A stack of two layers of electrons

Fermions with the Coulomb interaction fill parallel planes, each with density 1/(πr_s²) and a neutralizing background in that plane, with no tunnelling. In Hartree units, we bound the ground-state energy per particle, ε, for d = 0.8, 2 and 5.

Layer | Height z | Charge | r_s | Flavours | Principal masses
1 | 0 | −1 | 3 | 2 | 1, 5
2 | d | −1 | 1.5 | 6 | 0.5

Bounds on ε are rounded outwards (lower ones down, upper ones up). Gaps and the trial's gain come from the printed numbers.

A layer with ν flavours has kinetic energy at least t = 1/(ν m r_s²), and its Fermi sea has the exchange energy −8/(3π√ν r_s), with m the masses' geometric mean and exchange reduced by the ellipse. From above, each layer is independently a sea, a polarized sea or a crystal (a polarized determinant of Gaussians on a triangular lattice). Let x be its share of the particles.

Layer | Share x | t | Exchange | Best state | Kinetic | Potential
1 | 1/5 | 0.02485 | −0.192 | polarized | 0.0497 | −0.2719
2 | 4/5 | 0.14815 | −0.231 | sea | 0.1481 | −0.2310
So Σxt = 0.12349 and ε ≤ −0.110.

From below (Onsager, Lieb–Narnhofer), smear each charge of layer i, and its background, over a ball of radius Rᵢ, and let zᵢⱼ be the layers' distances. By Newton's theorem that can only lower repulsion. The smeared energy is positive, once the self-energies 3x/(5R) are added. A sheet's potential is −2πn|z|, so unsmearing the backgrounds costs xᵢ⟨|zᵢⱼ + h − h′| − zᵢⱼ⟩/r_s,j² for each ordered pair of layers, h and h′ being heights in their balls. Within a layer that's 18xR/(35r_s²). For hollow shells 3/5 and 18/35 become 1/2 and 2/3.

d = 0.8 | 1 | 2
R | 1.61 | 1.49
R/r_s | 0.54 | 0.99
self-energy | 0.07453 | 0.32215
own background | 0.01840 | 0.27246
The overlap 1–2 (1.61 + 1.49 > 0.8) costs 0.04154. So ε ≥ 0.12349 − 0.39668 − 0.29086 − 0.04154, which certifies −0.606.

d = 2 | 1 | 2
R | 2.24 | 1.58
R/r_s | 0.75 | 1.1
self-energy | 0.05357 | 0.30380
own background | 0.02560 | 0.28891
The overlap 1–2 (2.24 + 1.58 > 2) costs 0.00739. So ε ≥ 0.12349 − 0.35737 − 0.31451 − 0.00739, which certifies −0.556.

d = 5 | 1 | 2
R | 3.24 | 1.62
R/r_s | 1.1 | 1.1
self-energy | 0.03704 | 0.29630
own background | 0.03703 | 0.29623
No two layers' balls overlap. So ε ≥ 0.12349 − 0.33334 − 0.33326, which certifies −0.544.

ε ≥ | d = 0.8 | d = 2 | d = 5
equal shells | −0.638 (R = 1.21) | −0.590 (R = 1.36) | −0.587 (R = 1.41)
unequal shells | −0.638 | −0.583 | −0.570
unequal balls | −0.606 | −0.556 | −0.544
best gap/0.233, the trial's gain over Σxt | 213% | 191% | 186%